The 3dσ level of NBe¹⁰⁺ at R = 4 bohr

An electron in ℝ³ has H = −½Δ − 7/r_A − 4/r_B in atomic units, with A and B fixed 4 apart. In ξ = (r_A+r_B)/4 and η = (r_B−r_A)/4, 3dσ has axial angular momentum m = 0, no node in ξ and 2 nodes in η. We enclose the 3dσ eigenvalue E.

Bounds are rounded outwards (lower ones down, upper ones up). Gaps and percentages come from the printed numbers, unless stated otherwise.

At R = 0 the level is the 3d state of charge 11, at −121/18. 1sσ, 2pσ and 3dσ never cross, so at large R they end at −49/2 (n = 1 on A), −8 (n = 1 on B) and −49/8 (n = 2 on A), 3dσ with parabolic numbers n₁ = 0, n₂ = 1. The multipole series −49/8 − 4/R − 12/(7R²) − 24/(49R³) estimates −7.2398, without proof.

With E = −(1/8)p², 2r_Ar_B(H−E) splits into
X = −∂(ξ²−1)∂ + p²(ξ²−1) − 44ξ on ξ > 1 and Y = −∂(1−η²)∂ + p²(1−η²) − 12η on |η| < 1.
Let α be X's lowest eigenvalue, and β Y's third. Both grow with p, and they cancel at the p of 3dσ. So any p and λ with α ≥ λ ≥ −β prove E ≥ −(1/8)p², and the reverse inequalities prove the reverse.

For a lower bound take p = 7.65 and λ = −30.8, and put ν = 44/2p = 440/153 and x = 15.3(ξ−1). Expand in Laguerre functions, f = e^(−x/2) Σ cₖLₖ(x). X is the diagonal 30.6(k+1/2) − ν(ν−1) − 44, plus D†D with D = x d/dx + x/2 − 287/153. D†D is a sum of squares that link neighbouring k. Dropping the squares that reach k ≥ 2 can only lower X + 30.8. It leaves a diagonal tail ≥ 57.9 and this form, exact in the proof and rounded here:
−3.295c₀² + 27.31c₁² + (1.876c₀ + c₁)².
Gaussian elimination, here and below on the exact form, gives the pivots 0.224 (c₀), 12.6 (c₁). Each negative one counts an eigenvalue under λ, and with no negative pivot, α ≥ −30.8.

On series Σ (2l+1)uₗPₗ(η) of Legendre polynomials, Y − 30.8 has the form Σ [(2l+1)(l²+l−42.8)uₗ² + 12(l+1)(uₗ−uₗ₊₁)² + 58.5225(l+1)(l+2)(uₗ−uₗ₊₂)²/(2l+3)]. Dropping the squares that reach l ≥ 10 leaves a tail ≥ 67.2 and this symmetric 10×10 band matrix:
l | diagonal | to l+1 | to l+2 | pivot
0 | 8.215 | −12 | −39.02 | 8.22
1 | −16.17 | −24 | −70.23 | −33.7
2 | 15.34 | −36 | −100.3 | 24.7
3 | 68.68 | −48 | −130.1 | −499
4 | 162.7 | −60 | −159.6 | 239
5 | 310.3 | −72 | −189.1 | 196
6 | 523.7 | −84 | −218.5 | 218
7 | 814.9 | −96 | −247.9 | 289
8 | 918.9 | −108 | – | 226
9 | 1253 | – | – | 236
With 2 negative pivots, β ≥ 30.8 and E ≥ −(1/8)(7.65)² ≥ −7.316.

For an upper bound keep every square, but set the coefficients with k ≥ 2 or l ≥ 10 to zero, which can only raise α and β. At p = 7.6, λ = −30.8 and ν = 55/19, X + 30.8 gives
−3.485c₀² + 26.92c₁² + (1.895c₀ + c₁)² + (0.8947c₁)²,
which is about −1.5 at (c₀, c₁) = (12, −1), so α < −30.8. Y − 30.8 gives Σ [(2l+1)(l²+l−42.8)uₗ² + 12(l+1)(uₗ−uₗ₊₁)² + 57.76(l+1)(l+2)(uₗ−uₗ₊₂)²/(2l+3)]:
l | diagonal | to l+1 | to l+2 | pivot
0 | 7.707 | −12 | −38.51 | 7.71
1 | −17.09 | −24 | −69.31 | −35.8
2 | 13.52 | −36 | −99.02 | 18.2
3 | 66.07 | −48 | −128.4 | −683
4 | 159.3 | −60 | −157.5 | 224
5 | 306.2 | −72 | −186.6 | 184
6 | 518.8 | −84 | −215.6 | 193
7 | 809.2 | −96 | −244.6 | 198
8 | 1190 | −108 | – | 81.3
9 | 1672 | – | – | −3349
With 3 negative pivots, β < 30.8 and E < −7.220.

Keeping N Laguerre and L Legendre terms, and tuning p, gives these bounds on E. The spreads are the distances between the two bounds on α, and on β, at the true p.
N | L | α spread | β spread | lower | upper | gap/(−E) | time
0 | 0 | – | – | −77.8 | none | – | 6 ms
2 | 4 | 0.003 | 34 | −29.3 | −5.0 | 335% | 8 ms
2 | 6 | 0.003 | 10 | −8.84 | −6.48 | 33% | 5 ms
2 | 8 | 0.003 | 3 | −7.97 | −7.13 | 12% | 7 ms
2 | 10 | 0.003 | 0.2 | −7.283 | −7.239 | 0.61% | 7 ms
2 | 12 | 0.003 | 0.004 | −7.2457 | −7.2439 | 0.025% | 10 ms
3 | 14 | 4×10⁻⁸ | 4×10⁻⁵ | −7.244060 | −7.244049 | 0.00015% | 10 ms
3 | 16 | 4×10⁻⁸ | 3×10⁻⁷ | −7.244050489 | −7.244050419 | 9.7×10⁻⁷% | 10 ms
The first row, with no squares, solves 2p + 22/p − 484/p² = 50. With long cuts but one whole group of squares omitted, the bound is −40.7 without p²(1−η²) (462% too low), −7.96 without D†D (9.9% too low) and −7.91 without 12(1−η) (9.2% too low). The estimate −7.2398 was 0.059% too high.

Uncertified, the eigenfunctions of X and Y for 3dσ have ⟨ξ⟩ = 1.075, ⟨ξ²⟩ = 1.161, ⟨η⟩ = 0.775 and ⟨η²⟩ = 0.626. So ⟨1/r_A⟩ = (1/2)(1.075 + 0.775)/(1.161 − 0.626) = 1.73, ⟨1/r_B⟩ = (1/2)(1.075 − 0.775)/(1.161 − 0.626) = 0.280. Their unrounded values give ⟨−½Δ⟩ = 5.99 and, by the virial theorem, dE/dR = 0.31.

Going through the united atom's n = 3 shell, cuts that reach a gap of 0.01% before rounding give:
level | ξ, η nodes | p | N | L | E
3sσ | 2, 0 | 5.3 | 4 | 9 | [−3.4802, −3.4799]
3pσ | 1, 1 | 5.4 | 4 | 11 | [−3.6995, −3.6994]
3pπ | 1, 0 | 5.3 | 4 | 9 | [−3.5708, −3.5706]
3dσ | 0, 2 | 7.6 | 3 | 13 | [−7.2442, −7.2440]
3dπ | 0, 1 | 5.6 | 3 | 10 | [−3.9226, −3.9223]
3dδ | 0, 0 | 5.4 | 3 | 9 | [−3.6931, −3.6930]
This proves 3dσ < 3dπ < 3pσ < 3dδ < 3pπ < 3sσ.